Handy–Bessis bounds for the potential 2x³ + x² on 0 < x < 2

A particle is held in 0 < x < 2 by hard walls, where ψ = 0. It has H = p² + V, with V = 2x³ + x² and ħ = 2m = 1. Bound the lowest level, E₀.

Bounds, including derived ones, are rounded outwards (lower ones down, upper ones up). Widths and widening factors come from the printed numbers.

The lowest state has no node, so μₜ = ∫xᵗψ dx are the moments of a positive measure. For a test function h, (H − E)h = R with
  R = −h″ + (2x³ + x² − E)h.
At E = E₀, ∫Rψ dx = −σ₋h(0) − σ₊h(2), where σ₋ = |ψ′| at x = 0 and σ₊ = |ψ′| at x = 2. Taking h = xᵗ gives
  2μₜ₊₃ + μₜ₊₂ − Eμₜ − t(t − 1)μₜ₋₂ + σ₋δₜ₀ + σ₊·2ᵗ = 0
With μ₀ = 1, in terms of E, μ₁, μ₂, μ₃ and μ₄,
  σ₊ = 0.5Eμ₁ − 0.5μ₃ − μ₄
  σ₋ = E − 0.5Eμ₁ − μ₂ − 1.5μ₃ + μ₄
  μ₅ = 1 − Eμ₁ + 0.5Eμ₂ + μ₃ + 1.5μ₄
  μ₆ = −0.5 + 3μ₁ − 1.5Eμ₁ − 0.25Eμ₂ + 1.5μ₃ + 0.5Eμ₃ + 3.25μ₄

Their Hankel matrix must be positive, also when weighted by 2x − x². For instance,
  μ₃μ₅ − μ₄² = μ₃ − Eμ₁μ₃ + 0.5Eμ₂μ₃ + μ₃² + 1.5μ₃μ₄ − μ₄² ≥ 0
  μ₄μ₆ − μ₅² = −1 + 2Eμ₁ − Eμ₂ − 2μ₃ − 3.5μ₄ − E²μ₁² + E²μ₁μ₂ + 2Eμ₁μ₃ + 3μ₁μ₄ + 1.5Eμ₁μ₄ − 0.25E²μ₂² − Eμ₂μ₃ − 1.75Eμ₂μ₄ − μ₃² − 1.5μ₃μ₄ + 0.5Eμ₃μ₄ + μ₄² ≥ 0
Where that fails, some h has R > 0 and is not negative at a wall, which the integral above forbids at E₀. At E = 4,
  h = x³ − 4x² + 4.2x + 0.01
  h″ = 6x − 8
  R = 2x⁶ − 7x⁵ + 4.4x⁴ + 0.22x³ + 16.01x² − 22.8x + 7.96
R is positive for 0 < x < 2, with minimum 0.032 at x ≈ 0.717. As h > 0 too, the local energy E + R/h exceeds E, and E₀ > 4 (Barta).
At E = 5.32,
  h = x⁷ − 7x⁶ + 16x⁵ − 9x⁴ − 9.2x³ − 1.1x² + 15x + 0.005
  h″ = 42x⁵ − 210x⁴ + 320x³ − 108x² − 55.2x − 2.2
  R = 2x¹⁰ − 13x⁹ + 25x⁸ − 7.32x⁷ + 9.84x⁶ − 138.52x⁵ + 286.78x⁴ − 256.046x³ + 113.857x² − 24.6x + 2.1734
R is positive for 0 < x < 2, with minimum 0.022 at x ≈ 0.698. Also h > 0, so E₀ > 5.32.
At E = 5.8,
  h = x⁵ − 5.4x⁴ + 9x³ − 2.6x² − 3.47x + 0.01
  h″ = 20x³ − 64.8x² + 54x − 5.2
  R = 2x⁸ − 9.8x⁷ + 12.6x⁶ − 2x⁵ + 21.78x⁴ − 75.65x³ + 79.89x² − 33.874x + 5.142
R is positive for 0 < x < 2, with minimum 0.036 at x ≈ 1.10. Here h(0) = 0.01 and h(2) = 0.27, and h changes sign at x ≈ 0.00288 and 1.77. Kept only where h < 0, so that hR < 0, the test function is a trial state of energy below E, so E₀ < 5.8.
At E = 5.41,
  h = −x⁷ + 6.8x⁶ − 15x⁵ + 7.1x⁴ + 11.1x³ − 0.34x² − 14.12x + 0.005
  h″ = −42x⁵ + 204x⁴ − 300x³ + 85.2x² + 66.6x − 0.68
  R = −2x¹⁰ + 12.6x⁹ − 23.2x⁸ + 4.61x⁷ − 7.488x⁶ + 133.57x⁵ − 270.991x⁴ + 225.839x³ − 83.3556x² + 9.7892x + 0.65295
R is positive for 0 < x < 2, with minimum 0.014 at x ≈ 1.06. Here h(0) = 0.005 and h(2) = 0.005, and h changes sign at x ≈ 3.54×10⁻⁴ and just inside the wall, so E₀ < 5.41.
The table has the best bounds found as more moments are used, each with an exactly checked h. Diagonalization guides the search for E. The interval's width is relative to the first excitation energy, E₁ − E₀ ≈ 9.43.

moments up to | matrix size | E₀ | width | seconds
x⁴ | 3 | ≥ −0.1 | — | 0.03
x⁶ | 4 | ≥ 4.1 | — | 0.03
x⁸ | 5 | [5.08, 5.67] | 0.063 | 0.04
x¹⁰ | 6 | [5.335, 5.397] | 0.0066 | 0.05
x¹² | 7 | [5.3682, 5.3724] | 4.5×10⁻⁴ | 0.06
x¹⁴ | 8 | [5.36987, 5.37027] | 4.2×10⁻⁵ | 0.08
x¹⁶ | 9 | [5.370108, 5.370122] | 1.5×10⁻⁶ | 0.1
x²⁰ | 11 | [5.37011465, 5.37011469] | 4.2×10⁻⁹ | 0.2

With moments up to x⁸: leaving out the matrix weighted by 2x − x² widens the interval to [4.2, 5.72], by a factor of 2.6.

E₀ is concave in the coefficient of x³ in V, with slope ⟨x³⟩. The same method gives E₀ ≥ 5.0653998 at 1.6 and E₀ ≥ 5.6527284 at 2.4. The chords to E₀ ≤ 5.37011469 at 2 put ⟨x³⟩ in [0.706, 0.762], and diagonalization gives 0.733.

Let E* be the lowest level for V = x³ + x². With test functions h,
  R = −h″ + (x³ + x² − E)h
  μₜ₊₃ + μₜ₊₂ − Eμₜ − t(t − 1)μₜ₋₂ + σ₋δₜ₀ + σ₊·2ᵗ = 0
  σ₊ = 0.5Eμ₁ − 0.5μ₃ − 0.5μ₄
  σ₋ = E − 0.5Eμ₁ − μ₂ − 0.5μ₃ + 0.5μ₄
  μ₅ = 2 − 2Eμ₁ + Eμ₂ + 2μ₃ + μ₄
At E = 4.2,
  h = −x⁵ + 5.6x⁴ − 9x³ − 0.6x² + 8.4x + 0.1
  h″ = −20x³ + 67.2x² − 54x − 1.2
  R = −x⁸ + 4.6x⁷ − 3.4x⁶ − 5.4x⁵ − 15.72x⁴ + 66.3x³ − 64.58x² + 18.72x + 0.78
R is positive for 0 < x < 2, with minimum 0.062 at x ≈ 0.825. Also h > 0, so E* > 4.2.
At E = 4.8,
  h = x⁵ − 6x⁴ + 11x³ − 3.3x² − 5.4x + 0.01
  h″ = 20x³ − 72x² + 66x − 6.6
  R = x⁸ − 5x⁷ + 5x⁶ + 2.9x⁵ + 20.1x⁴ − 78.19x³ + 87.85x² − 40.08x + 6.552
R is positive for 0 < x < 2, with minimum 0.036 at x ≈ 1.15. Here h(0) = 0.01 and h(2) = 0.01, and h changes sign at x ≈ 0.00185 and just inside the wall, so E* < 4.8.
Moments up to x²⁰ put E* in [4.55778093, 4.55778095], and E* − E₀ in [−0.81233376, −0.81233370].